Casimir bounds for Ni₈ as an 8-site fragment of the face-centred cubic lattice

All 8 sites are Ni²⁺ (s = 1). H = Σ J Sᵢ·Sⱼ over 12 bonds (model values, cm⁻¹):
J = 20 on 1–4, 2–5, 3–4, 3–7, 4–5, 4–7, 4–8, 5–6, 5–7, 5–8, 6–8, 7–8
Bound E₀, the lowest of its 6561 energies, by splitting H into solvable pieces.

Bounds are rounded outwards (lower ones down, upper ones up). Gaps, the slack and its shares come from the printed numbers.

If H is a sum of pieces, E₀ is at least the sum of their lowest eigenvalues. S(A) sums the spins on the sites A, so S(A)² = Σ s(s+1) + 2Σ Sᵢ·Sⱼ. Two such spins of sizes a and b, coupled to c (written a ⊗ b → c), have S(A)·S(B) = [c(c+1) − a(a+1) − b(b+1)]/2. Images are under (1 2)(3 6)(4 5)(7 8).

Minimizing each bond, E₀ ≥ −12×20×1×(1 + 1) = −480. That would need S₄·S(1,3,5,7,8) = −5×2 = −10, below its minimum −6.

A star is a site with some of its neighbours. A linear program shares the couplings among stars:
  10 S₄·S(1,3,7,8) ≥ −10×1×(4 + 1) = −50; likewise S₅·S(2,6,7,8)
  10 S₄·S(1,3,5) ≥ −10×1×(3 + 1) = −40; likewise S₅·S(2,4,6)
  10 S₇·S(3,4,5) ≥ −10×1×(3 + 1) = −40; likewise S₈·S(4,5,6)
  10 S₇·S(3,8) ≥ −10×1×(2 + 1) = −30; likewise S₈·S(6,7)
Pairs in several pieces get their full J: 2×10 = 20 on 1–4, 3–4, 3–7, 4–5, 4–7, 4–8, 7–8 (and pairs equivalent by symmetry). So E₀ ≥ −2×50 − 2×40 − 2×40 − 2×30 = −320. No weights do better: ⟨Sᵢ·Sⱼ⟩ = −2 on 1–4, 2–5, 3–7, 6–8; −1 on 3–4, 4–5, 4–7, 4–8, 5–6, 5–7, 5–8, 7–8 obeys all such inequalities at this energy. But it makes S(4,5,7,8)² = 8 + 2×(−6×1) = −4, below its minimum 0.

Adding triangles and tetrahedra:
  10 S(4,5,7,8)² ≥ 0
  20 S₄·S(1,3) ≥ −20×1×(2 + 1) = −60; likewise S₅·S(2,6)
  20 S₃·S₇ ≥ −20×1×(1 + 1) = −40; likewise S₆·S₈
Subtract the squares' s(s+1) terms, 40×2 = 80. So E₀ ≥ −2×60 − 2×40 − 80 = −280. Bicliques such as S(4,7)·S(3,5,8) gain nothing.

S(A)², S(B)² and S(A)·S(B) commute, so mixed pieces are solvable too, bonded or not:
  10 S₄·S(1,3,5,7,8) + 1.5 S(1,3,5,7,8)² is least at 1 ⊗ 3 → 2: 10×(−4) + 1.5×12 = −22 [2 images]
  7 S₄·S(1,3,7,8) + 1.5 S(1,3,7,8)² is least at 1 ⊗ 2 → 1: 7×(−3) + 1.5×6 = −12 [2 images]
  −6 S₁·S(3,7,8) + 2 S(3,7,8)² is least at 1 ⊗ 1 → 2: −6×1 + 2×2 = −2 [2 images]
  3 S₃·S(4,7) ≥ −3×1×(2 + 1) = −9; likewise S₆·S(5,8)
  3 S₁·S₄ ≥ −3×1×(1 + 1) = −6; likewise S₂·S₅
  −3 S₁·S₅ ≥ −3×1×1 = −3; likewise S₂·S₄
  −3 S₃·S₅ ≥ −3×1×1 = −3; likewise S₄·S₆
  7 S₃·S₇ ≥ −7×1×(1 + 1) = −14; likewise S₆·S₈
  −10 S₃·S₈ ≥ −10×1×1 = −10; likewise S₆·S₇
Pairs in several pieces get their full J: 2×3 − 6 = 0 on 1–3, 1–7, 1–8; 10 + 7 + 3 = 20 on 1–4, 3–4, 4–7, 4–8; 3 − 3 = 0 on 1–5, 3–5; 7 + 4 + 3×3 = 20 on 3–7; 4 + 2×3 − 10 = 0 on 3–8; 2×10 = 20 on 4–5; 2×4 + 4×3 = 20 on 7–8 (and pairs equivalent by symmetry). Subtract the squares' s(s+1) terms, 39×2 = 78. So E₀ ≥ −2×22 − 2×12 − 2×2 − 2×9 − 2×6 − 2×3 − 2×3 − 2×14 − 2×10 − 78 = −240.

Any state's mean energy bounds E₀ from above. A collinear state with 2, 4, 6, 7 down frustrates 4–7, 5–8 and gives −10×20 + 2×20 = −160. In a coupled state Sᵢ acts as gᵢS(A) (projection theorem), with g = 1 at first. Joining A to B adds the energy K times the product S(A)·S(B), where K = Σ J gᵢgⱼ over the bonds between them:
  Align S(1,3,5) to 3: g = 1/3.
  Align S(4,6,7) to 3: g = 1/3, inner bonds 20×1 = 20.
  S(1,3,5) with S₂, 3 ⊗ 1 → 2: product (6 − 12 − 2)/2 = −4, K = 20×(1/3) = 20/3, energy −80/3; g scales by (12 − 4)/6 = 4/3 and −1/3.
  S(1,2,3,5) with S₈, 2 ⊗ 1 → 3: product (12 − 6 − 2)/2 = 2, K = 20×(4/9) = 80/9, energy 160/9; g scales by (6 + 2)/12 = 2/3 and 1/3.
  S(1,2,3,5,8) with S(4,6,7), 3 ⊗ 3 → 0: product (0 − 12 − 12)/2 = −12, K = 6×20×(8/27)×(1/3) + 3×20×(1/3)×(1/3) = 500/27, energy −2000/9.
So E₀ ≤ 20 − 80/3 + 160/9 − 2000/9 = −1900/9, with S = 0.

method | certified E₀ | relative gap to −219.53
12 bonds | ≥ −480.00 | 119%
+ 76 stars | ≥ −320.00 | 46%
+ 7 triangles and tetrahedra | ≥ −280.00 | 28%
+ 9 bicliques | ≥ −280.00 | 28%
18 pieces as above | ≥ −240.00 | 9.3%
SDP, ⟨O†O⟩ ≥ 0 for O linear in the spins (16 moments, <0.1 s) | ≥ −320.01 | 46%
SDP, O quadratic (230 moments, 0.2 s) | ≥ −220.41 | 0.40%
collinear | ≤ −160.00 | 27%
coupled | ≤ −211.11 | 3.8%
diagonalization (blocks ≤ 280, <0.1 s) | −219.54 to −219.53 | 0

Uncertified ⟨Sᵢ·Sⱼ⟩, averaged over images, in the ground state (coupled state in brackets): −1.494 (−1.259) on 1–4, −1.156 (−1.185) on 3–4, −1.494 (−1.259) on 3–7, −1.023 (−1.185) on 4–5, 0.875 (0.944) on 4–7, −1.062 (−1.259) on 4–8, −1.291 (−1.333) on 7–8. The last split's slack, −219.53 + 240 = 20.47, divides among its pieces by how far their means in that state (from unrounded correlations) exceed their minima:
piece | mean | minimum | share with images
7 S₃·S₇ | −10.46 | −14 | 35%
3 S₁·S₄ | −4.5 | −6 | 15%
7 S₄·S(1,3,7,8) + 1.5 S(1,3,7,8)² | −10.68 | −12 | 13%
−6 S₁·S(3,7,8) + 2 S(3,7,8)² | −0.9 | −2 | 11%
3 S₃·S(4,7) | −7.95 | −9 | 10%
−10 S₃·S₈ | −9.33 | −10 | 7%
10 S₄·S(1,3,5,7,8) + 1.5 S(1,3,5,7,8)² | −21.40 | −22 | 6%
−3 S₃·S₅ | −2.78 | −3 | 2%
−3 S₁·S₅ | −2.80 | −3 | 2%
Rounding makes the shares total 101%.

Diagonalization finds S = 0 for the ground state. It puts other total spins, led by 1, above −214.74, so at least 4.79 cm⁻¹ higher.